Ising model on the Lieb lattice, with J₁, J₂, J₃, J₃′ and h

The infinite Lieb lattice consists of the integer points (x, y) with no odd coordinate (type A) or one (type B), with metric R² = x² + y². Each site has a spin σ = ±1, and H = Σ J σᵢσⱼ − Σ h σᵢ, counting each pair once, with couplings labelled by symmetry class.

class | R² | example | pairs per site
1 | 1 | (0,0) to (1,0), A–B | 4/3
2 | 2 | (1,0) to (0,1), B–B | 4/3
3 | 4 | (0,0) to (2,0), A–A | 2/3
3′ | 4 | (−1,0) to (1,0), B–B, a site at its midpoint | 2/3

Bound the ground-state energy per site, E₀, for (J₁, J₂, J₃, J₃′, h) = (−3, 1, 1, 2, 1), (4, 2, −1, 1, 15), (12, 6, −5, 11, 7), (10, 3, 6, 4, 3), (3, 2, 1, 1, 3) and (3, 1, 1, 1, 7).

With spatial averages M = ⟨σ⟩ and C = ⟨σᵢσⱼ⟩, the energy per site is E = (4/3)J₁C₁ + (4/3)J₂C₂ + (2/3)J₃C₃ + (2/3)J₃′C₃′ − (1/3)hM_A − (2/3)hM_B. An inequality that holds in every state of a small cluster can be averaged over all the cluster's symmetry images. That makes it a linear constraint on these moments in any configuration, periodic or not. Below, a, b, c, … are the values on a cluster's sites, in order, and brackets give the classes of their pairs. Each step adds a constraint that the last optimum violates, and minimizes E again. The steps were picked from a wider search, with the final certificate known.

For (−3, 1, 1, 2, 1), E = −(1/3)M_A − (2/3)M_B − 4C₁ + (4/3)C₂ + (2/3)C₃ + (4/3)C₃′. Term by term, E ≥ −25/3 at the moments (M_A, M_B, C₁, C₂, C₃, C₃′) = (1, 1, 1, −1, −1, −1).
On the pair a (−1,0), b (1,0) [types BB; in class 3′], L₁ = ⟨(1−a)(1−b)⟩ = 1 − 2M_B + C₃′ ≥ 0. It was −2 at the last optimum; now linear programming gives E ≥ −23/3 at (1, 0, 1, −1, −1, −1).
On (0,0), (2,0) [types AA; in class 3], L₂ = ⟨(1−a)(1−b)⟩ = 1 − 2M_A + C₃ ≥ 0. It was −2; now E ≥ −22/3 at (0, 0, 1, −1, −1, −1).
On the right triangle a (0,0), b (1,0), c (0,1) [types ABB; ab, ac in class 1; bc in 2], ⟨(b+c−a)²⟩ = 3 − 4C₁ + 2C₂ ≥ 1, as the sum is odd, so L₃ = 1 − 2C₁ + C₂ ≥ 0. It was −2; now E ≥ −14/3 at (0, 0, 1, 1, −1, −1).
On (−1,0), (0,0), (1,0) [types BAB; ab, bc in 1; ac in 3′], (a−b+c)² ≥ 1 gives L₄ = 1 − 2C₁ + C₃′ ≥ 0. It was −2; now E ≥ −10/3 at (0, 0, 0, −1, −1, −1).
On (−1,0), (1,0), (0,1) [types BBB; ac, bc in 2; ab in 3′], (a+b+c)² ≥ 1 gives L₅ = 1 + 2C₂ + C₃′ ≥ 0. It was −2; now E ≥ −28/9 at (0, 1/3, 1/3, −1/3, −1, −1/3).
On (0,0), (1,0), (2,0) [types ABA; ab, bc in 1; ac in 3], (a−b+c)² ≥ 1 gives L₆ = 1 − 2C₁ + C₃ ≥ 0. It was −2/3; now E ≥ −25/9 at (1/3, 1/3, 1/3, −1/3, −1/3, −1/3).
On the centred square a (0,−1), b (−1,0), c (0,0), d (1,0), e (0,1) [types BBABB; ac, bc, cd, ce in 1; ab, ad, be, de in 2; ae, bd in 3′], ⟨(a+b−c+d+e)²⟩ = 5 − 8C₁ + 8C₂ + 4C₃′ ≥ 1, so L₇ = 1 − 2C₁ + 2C₂ + C₃′ ≥ 0. It was −2/3; now E ≥ −5/2 at (1/2, 1/2, 1/2, 0, 0, 0).
On the sites of L₇, ⟨(a+b−2c+d+e−1)²⟩ = 9 + 4M_A − 8M_B − 16C₁ + 8C₂ + 4C₃′ ≥ 1, so L₈ = 2 + M_A − 2M_B − 4C₁ + 2C₂ + C₃′ ≥ 0. It was −1/2; now E ≥ −7/3 at (1/2, 1/4, 1/2, 0, 0, 0).
The certificate is E + 7/3 = (1/3)L₂ + (2/3)L₄ + (1/3)L₆ + (1/3)L₇ + (1/3)L₈, in which no term is negative. From above, a search of periodic cells suggests σ = −1 only at (0,0), (1,0), (0,1), with periods (2,2), (−2,4) (9-site cell). Per cell 4 of 12, 6 of 12, 4 of 6 and 4 of 6 pairs are antiparallel, and the moments are (1/3, 1/3, 1/3, 0, −1/3, −1/3), so E₀ = −7/3.
Relative to the ordering energy (a uniformly random configuration’s energy minus this one’s), 7/3, the gap went 257%, 229%, 214%, 100%, 43%, 33%, 19%, 7.1%, 0, and dropping one constraint reopens it to 14% (L₂), 57% (L₄), 14% (L₆), 9.5% (L₇) or 7.1% (L₈). The simpler choice of σ = −1 only at (1,0), with periods (2,2), (2,−2) (6-site √2×√2 cell) has moments (1, 1/2, 1/2, 0, 1, 0), so the certificate's nonzero term is L₆ = 1, and it lies (1/3)·1 = 1/3 above the lower bound.

For (4, 2, −1, 1, 15), E = −5M_A − 10M_B + (16/3)C₁ + (8/3)C₂ − (2/3)C₃ + (2/3)C₃′. With L₁ to L₈, E ≥ −23 at (1, 1, −1, −1, 1, 1).
On (0,0), (1,0) [types AB; in class 1], L₉ = ⟨(1−a)(1−b)⟩ = 1 − M_A − M_B + C₁ ≥ 0. It was −2; now E ≥ −13 at (−1, 1, −1, −1, 1, 1).
On (1,0), (0,1) [types BB; in class 2], L₁₀ = ⟨(1−a)(1−b)⟩ = 1 − 2M_B + C₂ ≥ 0. It was −2; now E ≥ −79/9 at (−1/3, 1/3, −1, −1/3, 1, −1/3).
On the sites of L₃, (a+b+c)² ≥ 1 gives L₁₁ = 1 + 2C₁ + C₂ ≥ 0. It was −4/3; now E ≥ −77/9 at (1/3, 1/3, −1/3, −1/3, 1, −1/3).
On the square a (0,−1), b (−1,0), c (1,0), d (0,1) [types BBBB; ab, ac, bd, cd in 2; ad, bc in 3′], ⟨(a+b+c+d−1)²⟩ = 5 − 8M_B + 8C₂ + 4C₃′ ≥ 1, so L₁₂ = 1 − 2M_B + 2C₂ + C₃′ ≥ 0. It was −2/3; now E ≥ −25/3 at (0, 1/2, −1/2, 0, 1, 0).
On a (−1,0), b (0,0), c (1,0), d (0,1) [types BABB; ab, bc, bd in 1; ad, cd in 2; ac in 3′], ⟨(a+b+c+d−1)²⟩ = 5 − 2M_A − 6M_B + 6C₁ + 4C₂ + 2C₃′ ≥ 1, so L₁₃ = 2 − M_A − 3M_B + 3C₁ + 2C₂ + C₃′ ≥ 0. It was −1; now E ≥ −49/6 at (1/2, 1/2, 0, 0, 1, 0).
On the sites of L₇, ⟨(a+b+c+d+e−2)²⟩ = 9 − 4M_A − 16M_B + 8C₁ + 8C₂ + 4C₃′ ≥ 1, so L₁₄ = 2 − M_A − 4M_B + 2C₁ + 2C₂ + C₃′ ≥ 0. It was −1/2; now E ≥ −8 at (1, 1/2, 1/2, 0, 1, 0).
The certificate is E + 8 = (1/6)L₁ + (14/3)L₉ + (5/3)L₁₀ + (1/6)L₁₂ + (1/3)L₁₄ + (2/3)(1 − C₃). Take σ = −1 only at (1,0), with periods (2,2), (2,−2) (6-site √2×√2 cell). Per cell 2 of 8, 4 of 8, 0 of 4 and 2 of 4 pairs are antiparallel, which matches the optimum, so E₀ = −8.
Relative to the ordering energy, 8, the gap went 188%, 63%, 9.7%, 6.9%, 4.2%, 2.1%, 0, and dropping one constraint reopens it to 1.4% (L₁), 57% (L₉), 15% (L₁₀) or 2.1% (L₁₄). Dropping just L₁₂ costs nothing. For general couplings the multipliers are (2J₃′ + h − 2J₁ − 4J₂)/6 on L₁, (2h − 4J₁)/3 on L₉, (h − 2J₁ − 2J₃′)/3 on L₁₀, (4J₂ + 2J₃′ + h − 6J₁)/6 on L₁₂, (4J₁ − h)/3 on L₁₄ and −2J₃/3 on (1 − C₃). Varying h alone, the proof holds for 14 ≤ h ≤ 16. Below 14 the structure is beaten by σ = −1 only where x ≡ 1 mod 2 (3-site cell), with moments (1, 0, 0, −1, 1, 1).

For (12, 6, −5, 11, 7), E = −(7/3)M_A − (14/3)M_B + 16C₁ + 8C₂ − (10/3)C₃ + (22/3)C₃′. With L₁ to L₁₄, E ≥ −56/3 at (1, −1/2, −1/2, 0, 1, −1).
On the sites of L₄, (a+b+c)² ≥ 1 gives L₁₅ = 1 + 2C₁ + C₃′ ≥ 0. It was −1; now E ≥ −131/9 at (1, −1/3, −1/3, −1/3, 1, −1/3).
On the sites of L₁₂, ⟨(a+b+c+d+1)²⟩ = 5 + 8M_B + 8C₂ + 4C₃′ ≥ 1, so L₁₆ = 1 + 2M_B + 2C₂ + C₃′ ≥ 0. It was −2/3; now E ≥ −124/9 at (0, 0, −1/3, −1/3, 1, −1/3).
On the sites of L₇, ⟨(a+b+c+d+e)²⟩ = 5 + 8C₁ + 8C₂ + 4C₃′ ≥ 1, so L₁₇ = 1 + 2C₁ + 2C₂ + C₃′ ≥ 0. It was −2/3; now E ≥ −13 at (1, 0, 0, 0, 1, −1).
The certificate is E + 13 = (5/3)L₉ + (1/2)L₁₂ + (2/3)L₁₃ + (10/3)L₁₅ + (17/6)L₁₇ + (10/3)(1 − C₃). Take σ = −1 only where x + y ≡ 1 mod 4 (6-site √2×√2 cell). Per cell 4 of 8, 4 of 8, 0 of 4 and 4 of 4 pairs are antiparallel, which matches the optimum, so E₀ = −13.
Relative to the ordering energy, 13, the gap went 44%, 12%, 6.0%, 0, and dropping one constraint reopens it to 44% (L₁₅) or 6.0% (L₁₇). Dropping just L₉, L₁₂ or L₁₃ costs nothing. As M_A = 1 − 2L₉ − (1/2)L₁₂ + L₁₃ − (1/2)L₁₇, and M_A ≤ 1 always, any configuration within ε of E₀ has 1 − (6/5)ε ≤ M_A ≤ 1.

For (10, 3, 6, 4, 3), E = −M_A − 2M_B + (40/3)C₁ + 4C₂ + 4C₃ + (8/3)C₃′. With L₁ to L₁₇, E ≥ −35/3 at (−1, 1, −1, 1, −1, 1).
On the sites of L₆, (a+b+c)² ≥ 1 gives L₁₈ = 1 + 2C₁ + C₃ ≥ 0. It was −2; now E ≥ −109/15 at (1/5, 1/5, −1/5, 0, −3/5, −3/5).
The certificate is E + 109/15 = (1/5)L₂ + (1/10)L₁₂ + (3/5)L₁₃ + (2/3)L₁₅ + (13/10)L₁₇ + (19/5)L₁₈. Take σ = −1 only at (0,0), (3,0), (0,1), (4,1), (0,4), (1,4), with periods (2,2), (−4,6) (15-site cell). Per cell 12 of 20, 10 of 20, 8 of 10 and 8 of 10 pairs are antiparallel, which matches the optimum, so E₀ = −109/15.
Relative to the ordering energy, 109/15, the gap went 61%, 0, and dropping one constraint reopens it to 5.5% (L₂), 1.6% (L₁₃), 10% (L₁₅), 10% (L₁₇) or 61% (L₁₈). Dropping just L₁₂ costs nothing. For general couplings the multipliers are (2J₃ + 2J₃′ + h − 2J₁)/15 on L₂, (12J₃ + 12J₃′ + h − 12J₁)/30 on L₁₂, (4J₁ − 4J₃ − 4J₃′ + 3h)/15 on L₁₃, (2J₃′ − 2J₂)/3 on L₁₅, (4J₁ + 20J₂ − 4J₃ − 4J₃′ − 7h)/30 on L₁₇ and (2J₁ + 8J₃ − 2J₃′ − h)/15 on L₁₈. Varying J₃ alone, the proof holds for 23/4 ≤ J₃ ≤ 33/4. Above 33/4 the structure is beaten by σ = −1 only where x + y ≡ 0, 3 mod 4 (6-site √2×√2 cell), with moments (0, 0, 0, 0, −1, −1).

For (3, 2, 1, 1, 3), E = −M_A − 2M_B + 4C₁ + (8/3)C₂ + (2/3)C₃ + (2/3)C₃′. With L₁ to L₁₈, E ≥ −3 at (1/5, 1/5, −1/5, −3/5, −3/5, 3/5).
On a (0,0), b (1,0), c (2,0), d (0,1), e (0,2), f (2,2) [types ABABAA], add these lines, whose means follow the arrows:
  −(c + e) − 2a → −4M_A
  −2(b + d) → −4M_B
  2(ab + ad) + bc + de → 6C₁
  3bd → 3C₂
  ac + ae → 2C₃
  be + cd − (bf + df) → 0, in a further class 4, with R² = 5
Over 2⁶ states the least sum is −5, so L₁₉ = 5 − 4M_A − 4M_B + 6C₁ + 3C₂ + 2C₃ ≥ 0. It was −4/5; now E ≥ −17/6 at (0, 1/4, −1/4, −1/2, −1/2, 1/2).
The certificate is E + 17/6 = (17/24)L₁₁ + (1/3)L₁₂ + (1/6)L₁₃ + (1/6)L₁₇ + (1/4)L₁₈ + (5/24)L₁₉. Take σ = −1 only at (0,0), (0,1), (2,1), (2,2), (0,3), with periods (4,0), (2,4) (12-site cell). Per cell 10 of 16, 12 of 16, 6 of 8 and 2 of 8 pairs are antiparallel, which matches the optimum, so E₀ = −17/6.
Relative to the ordering energy, 17/6, the gap went 5.9%, 0, and dropping one constraint reopens it to 5.9% (L₁₁), 2.9% (L₁₇), 5.9% (L₁₈) or 5.9% (L₁₉). Dropping just L₁₂ or L₁₃ costs nothing. As M_A = (3/4)L₁₁ + (1/2)L₁₂ − (1/2)L₁₇ + (1/2)L₁₈ − (1/4)L₁₉, any configuration within ε of E₀ has −3ε ≤ M_A ≤ 2ε.

For (3, 1, 1, 1, 7), E = −(7/3)M_A − (14/3)M_B + 4C₁ + (4/3)C₂ + (2/3)C₃ + (2/3)C₃′. With L₁ to L₁₉, E ≥ −27/7 at (1/7, 5/7, −1/7, 3/7, −5/7, 3/7).
On the sites of L₁₉, add:
  f − 2(c + e) − 3a → −6M_A
  −3(b + d) → −6M_B
  2(ab + ad) + bc + de → 6C₁
  2bd → 2C₂
  ac + ae → 2C₃
  be + cd − (bf + df) → 0, in class 4
  ce − af → 0, in a further class 5′, with R² = 8
Over 2⁶ states the least sum is −6, so L₂₀ = 3 − 3M_A − 3M_B + 3C₁ + C₂ + C₃ ≥ 0. It was −2/7; now E ≥ −23/6 at (0, 3/4, −1/4, 1/2, −1/2, 1/2).
The certificate is E + 23/6 = (1/6)L₁ + (19/12)L₉ + (1/4)L₁₀ + (1/2)L₁₄ + (7/12)L₁₈ + (1/12)L₂₀. Take σ = −1 only at (0,0), (2,2), (0,3), with periods (4,0), (2,4) (12-site cell). Per cell 10 of 16, 4 of 16, 6 of 8 and 2 of 8 pairs are antiparallel, which matches the optimum, so E₀ = −23/6.
Relative to the ordering energy, 23/6, the gap went 0.62%, 0, and dropping one constraint reopens it to 4.3% (L₁), 20% (L₉), 2.6% (L₁₀), 4.3% (L₁₄), 30% (L₁₈) or 0.62% (L₂₀). The simpler choice of σ = −1 on type A and σ = +1 on type B has moments (−1, 1, −1, 1, 1, 1), so the certificate's nonzero term is L₂₀ = 2, and it lies (1/12)·2 = 1/6 above the lower bound.

The searches whose results were kept took 0.4 s.